Josephson array at offset charge 1/3 on the anisotropic triangular lattice: moment bootstrap

On the infinite anisotropic triangular lattice (parallel chains, joined by zigzag bonds), each site has a phase θ and an integer charge n = −i∂/∂θ. A site has 2 chain bonds and 4 zigzag bonds. With ν = n − 1/3 and θ_ij = θ_i − θ_j,
H = ½ Σ ν_i² − 0.05 Σ_chain cos θ_ij − 0.025 Σ_zigzag cos θ_ij.
Bound the ground-state energy per site, e.

Bounds and proved ranges are rounded outwards (lower ends down, upper ends up). Gaps come from the rounded bounds.

A first lower bound is an uncertainty relation. Let C + iS = 0.05 Σ_chain exp i(θ − θ_j) + 0.025 Σ_zigzag exp i(θ − θ_j) around a site, so that C² + S² ≤ 0.04. For A = ν − i(0.9)S, A†A ≥ 0 reads ν² ≥ 0.9C − 0.81S². A site's energy is at least ½ν² − ½C ≥ 0.405C² − 0.05C − 0.0162, so e ≥ −0.018. Using instead ν² ≥ 1/9 and C ≤ 0.2 gives −2/45.

Trial states give the upper bounds 1/18 from mean-field theory, which has n = 0; 0.054619 from a product of clusters of 4 sites. A pair gas starts from n = 0 everywhere, with energy 0.055556. Exciting a bond to the normalized first-order correction to its two sites costs Δ = 1, with matrix element τ = 0.03536 and 0.01768 on chain and zigzag bonds. Let ψ be the square root of a distribution that excites disjoint bonds with weight y² each, y = 0.035 and 0.018. As ψ ≥ 0 and no off-diagonal element of H is positive, other hops can be dropped, and a bond that is excited with probability w adds at most w(Δ − 2τ/y). The monomer–dimer recursion gives w ≥ 0.001217 and 0.0003216. With 1 and 2 bonds per site that adds at most −0.001862, so e ≤ 0.053694.

The bootstrap works with the moments of a large periodic lattice's ground state, which stays a ground state when averaged over the space group, complex conjugation and the global phase. Let 1 be a neighbour of site 0 across a chain bond and 2 be a neighbour across a zigzag bond, with a prime for another such neighbour, and average over the choices. Products are Weyl-ordered. Then
e = ½⟨ν²⟩ − 0.05⟨cos(θ₀ − θ₁)⟩ − 0.05⟨cos(θ₀ − θ₂)⟩.
Minimizing this under constraints that the ground state obeys gives a lower bound. For any operators O, the matrix ⟨O†O′⟩ is positive (positivity), and ⟨[H, O]⟩ = 0 (stationarity). As no O can lower the energy, the matrix G(O, O′) = ½⟨O†[H, O′] + O′†[H, O]⟩ is positive too (stability). For example,
⟨[H, ν₀ exp i(θ₀ − θ₁)]⟩ = −0.025 − 0.025⟨cos(θ₁ − θ₁′)⟩ − 0.05⟨cos(θ₁ − θ₂)⟩ − ⟨ν₀ν₁ cos(θ₀ − θ₁)⟩ + ⟨ν₀² cos(θ₀ − θ₁)⟩ + 0.025⟨cos(2θ₀ − 2θ₁)⟩ + 0.025⟨cos(2θ₀ − θ₁ − θ₁′)⟩ + 0.05⟨cos(2θ₀ − θ₁ − θ₂)⟩ = 0
⟨[H, ν₀ exp i(θ₀ − θ₂)]⟩ = −0.0125 − 0.05⟨cos(θ₁ − θ₂)⟩ − 0.0375⟨cos(θ₂ − θ₂′)⟩ − ⟨ν₀ν₂ cos(θ₀ − θ₂)⟩ + ⟨ν₀² cos(θ₀ − θ₂)⟩ + 0.0125⟨cos(2θ₀ − 2θ₂)⟩ + 0.05⟨cos(2θ₀ − θ₁ − θ₂)⟩ + 0.0375⟨cos(2θ₀ − θ₂ − θ₂′)⟩ = 0
G(exp(iθ), exp(iθ)) = 1/2 + ⟨ν⟩
G(exp(−iθ), exp(−iθ)) = 1/2 − ⟨ν⟩
G(exp i(θ₀ − θ₁), exp i(θ₀ − θ₁)) = 1

The first rung is positivity for the operators 1, ν₀, and ν_j and exp ±iθ_0j for the 6 neighbours j of site 0. Later rungs add stationarity and stability, which grow with the moments in use, and these groups of operators (not counting any that the first rung has):
phases (19 operators): exp iθ within two steps
two-step (54 operators): exp iθ_ik for two-step paths ijk that contain site 0
doubles (12 operators): exp 2iθ_ij on bonds at site 0
kicks (76 operators): exp iθ_i times 1, ν_i, ν_j or exp iθ_ij, and adjoints, on the same bonds
currents (24 operators): ν_i exp ±iθ_ij there
integers: ⟨O†N(N − 1)O′⟩ is positive for phase factors O, as N = n₀ or n₀ + n_j is a whole number
Each dual certificate is checked in interval arithmetic. Its residual is controlled by a priori bounds from ⟨ν²⟩ ≤ 0.32, which holds because e is at most the energy of n = 0.

Each row keeps the earlier constraints. Where there was a choice, the first column shows the gap that each candidate would leave, and the best was taken. Gaps to 0.053694 are relative to the best trial state's gain over the state n = 0, which is 1/18 − 0.053694 ≈ 0.001862.
gap if added | added | moments | largest matrix | e ≥ | gap | seconds (other candidates excluded)
– | first rung | 31 | 20 | −0.008823 | 3358% | 0.02
phases 3358%, two-step 3152%, doubles 3214%, kicks 3016%, currents 3017%, integers 559%, stationarity 3358%, stability 3358% | integers | 221 | 20 | 0.043283 | 559% | 0.07
phases 511%, two-step 244%, doubles 533%, kicks 47%, currents 43%, stationarity 454%, stability 559% | currents | 236 | 44 | 0.052895 | 43% | 0.07
phases 40%, two-step 25%, doubles 41%, kicks 39%, stationarity 36%, stability 43% | two-step | 1400 | 98 | 0.053233 | 25% | 2
phases 25%, doubles 24%, kicks 25%, stationarity 22%, stability 25% | stationarity | 1400 | 98 | 0.053282 | 22% | 3
phases 22%, doubles 19%, kicks 21%, stability 22% | doubles | 1493 | 110 | 0.053331 | 19% | 3
phases 19%, kicks 19%, stability 19% | phases | 1493 | 110 | 0.053331 | 19% | 3
kicks 19%, stability 19% | kicks | 1493 | 110 | 0.053331 | 19% | 3
– | stability | 1667 | 110 | 0.053331 | 19% | 5
The last rung has 69 stationarity equations. Its gap is 2998% without integers, 37% without currents, 31% without two-step, 24% without stationarity, 21% without doubles and still 19% without any one of kicks, phases or stability.

Some optimal moments of the first and last rungs follow. They are uncertified, and quantities at an optimum use their unrounded values. Extremizing a moment on the last rung, with the energy held below the best trial state's, proves a range for it. A dash marks a first-rung moment that isn't in e, or a range that wasn't calculated.
moment | first rung | last rung | proved range
⟨ν⟩ | – | −0.332 | −0.335 to −0.320
⟨ν²⟩ | 0.0183 | 0.1173 | 0.1143 to 0.1224
⟨cos(θ₀ − θ₁)⟩ | 0.190 | 0.065 | 0.043 to 0.088
⟨cos(θ₀ − θ₂)⟩ | 0.169 | 0.042 | –
⟨ν₀ν₁⟩ | – | 0.108 | –
⟨cos(2θ₀ − 2θ₁)⟩ | – | 0.0002 | –
The bounds leave open whether the mean charge ⟨n⟩ = ⟨ν⟩ + 1/3 is exactly 0. In all, 0.053331 ≤ e ≤ 0.053694. Fitted to the last rung's moments, the operator A ≈ ν₀ + 0.33 − 0.056i Σ_chain sin θ_0j − 0.032i Σ_zigzag sin θ_0j + 0.0014i Σ_chain sin 2θ_0j + 0.001i Σ_zigzag sin 2θ_0j has ⟨A†A⟩ = 0.0010 before rounding, against 0.12 for its first term alone, so its square is a nearly tight constraint.

With integers, currents, two-step, stationarity and doubles added, at other Josephson couplings:
factor | e ≥ | trial state's e | ⟨ν⟩
1/4 | 0.0554350 | 0.0554385 | −0.33335 to −0.33330
1/2 | 0.055057 | 0.055088 | −0.33342 to −0.33290
2 | 0.033 | 0.046 | −0.34 to 0.05
4 | −0.052 | −0.025 | −0.30 to 0.22